Pairing of 7 active neutrons in orbits of a spherical Nilsson potential: quasi-spin bounds

Above a frozen core, the model keeps four levels (0f7/2, 1p3/2, 0f5/2, 1p1/2) at ε = 0, 2.6, 3.3, 4 MeV, with room for 4, 2, 3, 1 time-reversed pairs. Of the 7 neutrons, one in 0f5/2 stays unpaired (seniority 1), and its fixed energy 3.3 is left out. With p_j pairs in level j, and S₊ = Σ S_j₊ creating a pair in any state,
H = 5.2 p₂ + 6.6 p₃ + 8 p₄ − G S₊S₋, G = 0.4 MeV.
Bound the lowest energy E in this sector.

Bounds are rounded outwards (lower ones down, upper ones up), and the terms that go into them to the safe side. Gaps come from the printed numbers, unless stated otherwise.

Blocking leaves Ω = 4, 2, 2, 1 places for 3 pairs. The levels are quasi-spins 2, 1, 1, 1/2, with S_j₊S_j₋ = p_j(Ω_j − p_j + 1). The Fermi sea p = (3, 0, 0, 0) gives E ≤ 0 − 0.4·(3·2) = −2.4. The total quasi-spin is ≤ 9/2, so its Casimir gives S₊S₋ ≤ 3·7 = 21 and E ≥ 0 − 0.4·21 = −8.4. The state φ that attains 21 fills each level to 1/3, and has energy (1/3)·31.6 − 8.4 ≤ 2.134.

Schur complement. The state φ draws 3 of 9 places without replacement, so its energy variance is (3·6/8)·[205.2/9 − (31.6/9)²] ≤ 23.5623. Orthogonal to φ the quasi-spin is ≤ 7/2, so S₊S₋ ≤ 2·6 and H ≥ 0 − 0.4·12 = −4.8. With φ's energy rounded down, the lower root of (2.1333 − E)(−4.8 − E) = 23.5623 gives E ≥ −7.299.

Pair vibrations (RPA). Close the lowest level, with four pairs and energy 0. Let b = S_j₋/√Ω_j above and S_j₊/√Ω_j below. Then b†b is at most the number of excitations and [b, b†] ≤ 1, so Bogoliubov's sum of squares for true bosons, if stable, still bounds H from below. Give the bosons the coupling 0.29, and bound the other 0.11 of G by the Casimir. The modes solve
4/z + 2/(5.2 − z) + 2/(6.6 − z) + 1/(8 − z) = 1/0.29.
At z = 1.7399 the left side is at most 2.298983 + 0.578018 + 0.411515 + 0.159742 < 1/0.29, so this chemical potential is stable, and the root below that is ≤ 1.7399. Its shift from the closed level gives the zero-point energy, and the missing pair counts at the chemical potential, so E ≥ 0 − 1.7399 − (1.7399 − 0) − 0.11·21 ≥ −5.790.

Two-level pieces. Write H as a sum of three pieces, each with one step of the spectrum and a share of G, so that E is at least the sum of their minima. With q pairs above level k, a piece is tridiagonal in q, for two quasi-spins that Perron–Frobenius makes maximal.
k | piece | quasi-spins | q | lowest ≥
1 | 5.2 q − 0.382 S₊S₋ | 2, 5/2 | 0 to 3 | −3.4774
2 | 1.4 q − 0.0176 S₊S₋ | 3, 3/2 | 0 to 3 | −0.2193
3 | 1.4 q − 0.0004 S₊S₋ | 4, 1/2 | 0 to 1 | −0.0073
Piece 1 has diagonal (−2.292, 0.998, 5.816, 12.162) and off-diagonal −0.382·(√30, √48, 6). Shifted by 3.4774, its pivots are 1.19, 0.782, 0.341, 0.22 > 0.
Piece 2 has diagonal (−0.2112, 1.1712, 2.624, 4.1472) and off-diagonal −0.0176·(6, √40, √18). Shifted by 0.2193, its pivots are 0.00810, 0.0138, 1.94, 4.4 > 0.
Piece 3 has diagonal (−0.0072, 1.394) and off-diagonal −0.0004·(√18). Shifted by 0.0073, its pivots are 0.000100, 1.4 > 0.
Summing all three, E ≥ −3.704.

Cauchy–Schwarz. With weights w = 0.675, 0.1538, 0.1212, 0.05 of sum 1, S₊S₋ ≤ Σ S_j₊S_j₋/w_j, so H ≥ Σ f_j(p_j) with convex f_j:
f₁ = −(0.4/0.675) p(5 − p), increments −2.370, −1.185, 0, 1.185
f₂ = 5.2 p − (0.4/0.1538) p(3 − p), increments −0.002, 5.200
f₃ = 6.6 p − (0.4/0.1212) p(3 − p), increments −0.001, 6.600
f₄ = 8 p − (0.4/0.05) p(2 − p), increments 0
The 3 smallest increments end at −0.002 (next: −0.001) and give p = (2, 1, 0, 0), so E ≥ −3.5556 − 0.0016 + 0 + 0 ≥ −3.558.

The projected BCS state (S₁₊ + 0.21 S₂₊ + 0.17 S₃₊ + 0.14 S₄₊)³|blocked⟩/3! has a squared norm of about 5.04, the t³ coefficient of (1 + t)⁴ (1 + 0.0441 t)² (1 + 0.0289 t)² (1 + 0.0196 t). It has ⟨p⟩ ≈ 2.79, 0.114, 0.0752, 0.0257 and, from unrounded values, Σ 2ε_j⟨p_j⟩ ≤ 1.29264 and ⟨S₊S₋⟩ ≥ 11.87417, so E ≤ 1.29264 − 0.4·11.87417 ≤ −3.4570. Barta's least and greatest local energies Hψ/ψ for a converged ψ > 0 (14 components, 10 ms) give −3.4630 ≤ E ≤ −3.4629, with ⟨p⟩ ≈ 2.78, 0.115, 0.0758, 0.0267. That upper bound is a gain of 1.0629 MeV on the sea, of which this projected state misses 0.56%.

The column G = 0.4 gives the gap from each lower bound above to −3.4629, as a share of that gain. The other two use their own gains, and retuned, unrounded bounds.
method | G = 0.1 | G = 0.4 | G = 1.6 | time
Casimir | 2733% | 464% | 59% | <1 ms
Schur | 4851% | 361% | 11% | <1 ms
bosons | 423% | 219% | 42% | 60 ms
two-level pieces | 21% | 23% | 2.5% | 30 ms
Cauchy–Schwarz | 0.23% | 8.9% | 37% | 40 ms